An electron outside a charged metal sphere

The sphere has radius a = 15 and charge 2, and the electron has ℓ = 2. At height z, with the centrifugal term included, v = 0.25/z − 0.25/(z + 30) − 10.5/(z + 15)² + 2/(z + 15). In atomic units H = −½ d²/dz² + V on the continuum z > 0, with a hard wall at 0 and V = −v. Enclose E, the second level.

Bounds are rounded outwards (lower ones down, upper ones up). Gaps come from the printed numbers.

Near 0, v ≈ 0.25/z + 47/600, and far out v ≈ 2/(z + 15) − 3/(z + 15)² + 1687.5/(z + 15)⁴.

Some values, each from the unrounded v:
z | z·v | V
0.4 | 0.281 | −0.702
1 | 0.326 | −0.326
4 | 0.525 | −0.131
7 | 0.687 | −0.0982
10 | 0.820 | −0.0820
20 | 1.12 | −0.0561
40 | 1.42 | −0.0356
70 | 1.62 | −0.0231

Temple's E ≥ ⟨H⟩ − variance/(ρ − ⟨H⟩) needs a floor ρ under all but two levels. Counting nodes in a staircase below V gives ρ = −0.0392.

Lehmann's and Ritz's bounds from z (1 + (α − 0.25)z)exp(−αz), with a geometric sequence of α chosen afresh in each row. The moments (uncertified) are Ritz's, and the variance is that of the mixture with the highest Temple bound. Gaps are relative to the binding at the best upper bound.
functions | first α | ratio | ⟨z⟩ | ⟨v⟩ | variance | lower | upper | gap/binding | seconds, given the α
2 | 0.2 | 1.2 | 17.3 | 0.0699 | 1.2e-5 | −0.05528 | −0.05446 | 0.015 | 0.02
3 | 0.24 | 1.2 | 14.7 | 0.0779 | 4.9e-7 | −0.055247 | −0.055223 | 4.3e-4 | 0.02
4 | 0.2 | 1.2 | 14.8 | 0.0778 | 1.5e-6 | −0.0552336 | −0.0552240 | 1.7e-4 | 0.02
6 | 0.2 | 1.2 | 14.8 | 0.0777 | 1.6e-9 | −0.055227401 | −0.055227328 | 1.3e-6 | 0.03
9 | 0.2 | 1.2 | 14.8 | 0.0777 | 1.1e-10 | −0.0552273577 | −0.0552273525 | 9.4e-8 | 0.04

So −0.0552273577 ≤ E ≤ −0.0552273525. Half of the variance comes from z < 22 with two functions, and from z < 40 with 9. The state is bound by about 1500 meV, 0.78 nm above the wall on average.

Some low levels:
level | lower | upper
1 | −0.097239 | −0.097238
2 | −0.055228 | −0.055227
3 | −0.038602 | −0.038601
4 | −0.029065 | −0.029062